Bounds on the magnetization curve of the spin-1/2 Heisenberg antiferromagnet on a modulated body-centred cubic lattice, J = (1/3, 1/4, 1)

Spins 1/2 sit on an infinite body-centred cubic lattice with a periodic pattern of couplings. Its 3D cell has three sites (A, B1, B2), and B1(−1,1,0) is B1 shifted by (−1,1,0) cells. Each cell's twelve bonds form three symmetry classes:
class 1, J₁ = 1/3: A–B1, A–B1(−1,1,0), A–B2, A–B2(1,1,0) (making sheets)
class 2, J₂ = 1/4: A–B1(−1,0,0), A–B1(0,1,0), A–B2(1,0,0), A–B2(0,1,0) (making sheets)
class 3, J₃ = 1: B1–B2(0,0,1), B1–B2(1,0,1), B1–B2(0,−1,1), B1–B2(1,−1,1) (making sheets)
H = Σ J Sᵢ·Sⱼ − h Σ Sᶻᵢ counts each bond once, with ħ = 1. Bound the ground-state energy per site e at every h ≥ 0, and the field h* at which all spins become polarized.

Decimal bounds and ranges are rounded outwards (lower ends down, upper ends up). Gaps and the trial energy's size come from the rounded bounds.

Let c₁, c₂, c₃ be the mean of ⟨S·S⟩ over each class, and m that of ⟨Sᶻ⟩, which by site letter is m = (1/3)m(A) + (2/3)m(B). Then e = (4/9)c₁ + (1/3)c₂ + (4/3)c₃ − hm. A piece with total spin T has Tᶻ ≤ T, so any rising line under its levels, plotted against T, is an operator inequality in Tᶻ. Averaged over the piece's symmetry copies, it holds for these means in any state. S₁, S₂, … are a piece's spins as listed, and a sum of spins shares its letter with its quantum number.

The bond A–B1 has levels −3/4, 1/4 at T = 0, 1, so c₁ ≥ max[−3/4, m(A) + m(B) − 3/4].
The bond A–B1(−1,0,0) likewise gives c₂ ≥ max[−3/4, m(A) + m(B) − 3/4].
The bond B1–B2(0,0,1) likewise gives c₃ ≥ max[−3/4, 2m(B) − 3/4].
(a) On the six-arm star {B1, A, B2(0,0,1), A(1,−1,0), B2(1,0,1), B2(0,−1,1), B2(1,−1,1)}, K = S₂+…+S₇ and T = S₁+K give S₁·K = (1/2)T(T+1) − (1/2)K(K+1) − 3/8. Its lowest level for each T is −1, −3/2, −2, 3/2 at T = 1/2, 3/2, 5/2, 7/2, and Tᶻ averages to 2m(A) + 5m(B). So
  2c₁ + 4c₃ ≥ max[−2, 7m(A) + (35/2)m(B) − 43/4].
(b) On the square {B1, B1(1,0,0), B2(1,0,1), B2(1,−1,1)} (opposite corners first), K = S₁+S₂, L = S₃+S₄ and T = K+L give K·L = (1/2)T(T+1) − (1/2)L(L+1) − (1/2)K(K+1). Its lowest level for each T is −2, −1, 1 at T = 0, 1, 2, and Tᶻ averages to 4m(B). So
  4c₃ ≥ max[−2, 4m(B) − 2, 8m(B) − 3].
(c) The six-arm star {B1, A(1,0,0), A(0,−1,0), B2(0,0,1), B2(1,0,1), B2(0,−1,1), B2(1,−1,1)} has the levels of (a), and Tᶻ averages to 2m(A) + 5m(B). So
  2c₂ + 4c₃ ≥ max[−2, 7m(A) + (35/2)m(B) − 43/4].
(d) On the complete bipartite graph of 2 + 3 sites {B1, B1(1,0,0), A(1,0,0), A(1,−1,0), B2(1,0,1)}, K = S₁+S₂, L = S₃+S₄+S₅ and T = K+L give K·L = (1/2)T(T+1) − (1/2)L(L+1) − (1/2)K(K+1). Its lowest level for each T is −5/2, −1, 3/2 at T = 1/2, 3/2, 5/2, and Tᶻ averages to 2m(A) + 3m(B). So
  2c₁ + 2c₂ + 2c₃ ≥ max[−5/2, 3m(A) + (9/2)m(B) − 13/4, 5m(A) + (15/2)m(B) − 19/4].

Minimizing e under these, with c₁ ≤ 1/4, c₂ ≤ 1/4, c₃ ≤ 1/4, |m(A)| ≤ 1/2 and |m(B)| ≤ 1/2, gives a broken line:
h | optimal c₁, c₂, c₃ | optimal m(A), m(B) | e ≥
0 to 4/9 | −1/2, −1/2, −1/4 | −1/8, 1/4 | −13/18 − (1/8)h
4/9 to 55/24 | −1/7, −1/7, −3/7 | 1/2, 1/14 | −43/63 − (3/14)h
55/24 to 67/24 | −1/6, −5/48, −5/12 | 1/2, 1/12 | −287/432 − (2/9)h
67/24 to 85/24 | −1/12, −1/12, −1/3 | 1/2, 1/6 | −55/108 − (5/18)h
85/24 to 121/24 | 0, 1/16, −1/4 | 1/2, 1/4 | −5/16 − (1/3)h
above 121/24 | 1/4, 1/4, 1/4 | 1/2, 1/2 | 19/36 − (1/2)h
As e is concave in h, and its slope is at least −1/2, only the corners need proof, each by a positive combination of the inequalities. For example:
  h = 0: e = (10/27)(c₁ + 2c₃) + (7/27)(c₂ + 2c₃) + (2/27)(c₁ + c₂ + c₃) ≥ −10/27 − 7/27 − 5/54 = −13/18
  h = 67/24: e = (23/72)(−m(A)) + (1/9)(c₁ − m(A) − m(B)) + (c₃ − m(B)) + (1/12)(4c₁ + 4c₂ + 4c₃ − 6m(A) − 9m(B)) ≥ −23/144 − 1/12 − 1/2 − 13/24 = −185/144
  h = 121/24: e = (53/72)(−m(A)) + (1/9)(c₁ − m(A) − m(B)) + (c₃ − 2m(B)) + (1/12)(4c₁ + 4c₂ + 4c₃ − 10m(A) − 15m(B)) ≥ −53/144 − 1/12 − 3/4 − 19/24 = −287/144

Trial states give upper bounds. In the cone state the spins have azimuth 0° at A, 180° at B1, 180° at B2, advancing by 0°, 0° and 180° per cell along the axes, and one polar angle θ. So e ≤ −(19/36) sin²θ + (19/36) cos²θ − (1/2)h cos θ, which is least at cos θ = (9/38)h, up to 1.
State 1 has all spins up: c₁ = 1/4, c₂ = 1/4, c₃ = 1/4 and m = 1/2, so e ≤ 19/36 − (1/2)h.

The pieces are added one at a time below. Gaps are relative to 0.5277, the size of the trial energy at h = 0. The last column is what the inequalities allow once e is at most the trial energy, before that is rounded.
h | e ≥ from bonds | with (a) | with (b) | with (c) | with (d) | e ≤ | gap | m over its saturated value
0 | −1.5834 | −0.9723 | −0.9167 | −0.7500 | −0.7223 | −0.5277 (cone) | 37% | ≤ 0.55
1 | −1.5834 | −0.9931 | −0.9167 | −0.9075 | −0.8969 | −0.5869 (cone) | 59% | ≤ 0.70
2 | −1.5834 | −1.2112 | −1.1297 | −1.1297 | −1.1112 | −0.7646 (cone) | 66% | 0.04 to 0.81
3 | −1.6945 | −1.4778 | −1.3519 | −1.3519 | −1.3426 | −1.0606 (cone) | 53% | 0.22 to 0.92
4 | −1.8612 | −1.7445 | −1.6667 | −1.6667 | −1.6459 | −1.4751 (cone) | 32% | 0.39 to 1.00
5 | −2.0278 | −2.0112 | −2.0000 | −2.0000 | −1.9792 | −1.9722 (state 1) | 1.3% | 0.65 to 1.00

Above h = 121/24 the lower bound equals the polarized state's energy, so h* ≤ 121/24. The cone is lower than that state up to h = 38/9. Small tilts εu, with u = −1, 3, 3 on A, B1, B2 and reversed with each step along the third axis, do better. As Σ(uᵢ − uⱼ)² is 64, 64 and 144 by class, they change a cell's energy by ε²/2 times hΣSᵢuᵢ² − ΣJSᵢSⱼ(uᵢ − uⱼ)² = (19/2)h − 136/3, which is negative for h < 272/57. So 4.771 ≤ h* ≤ 5.042.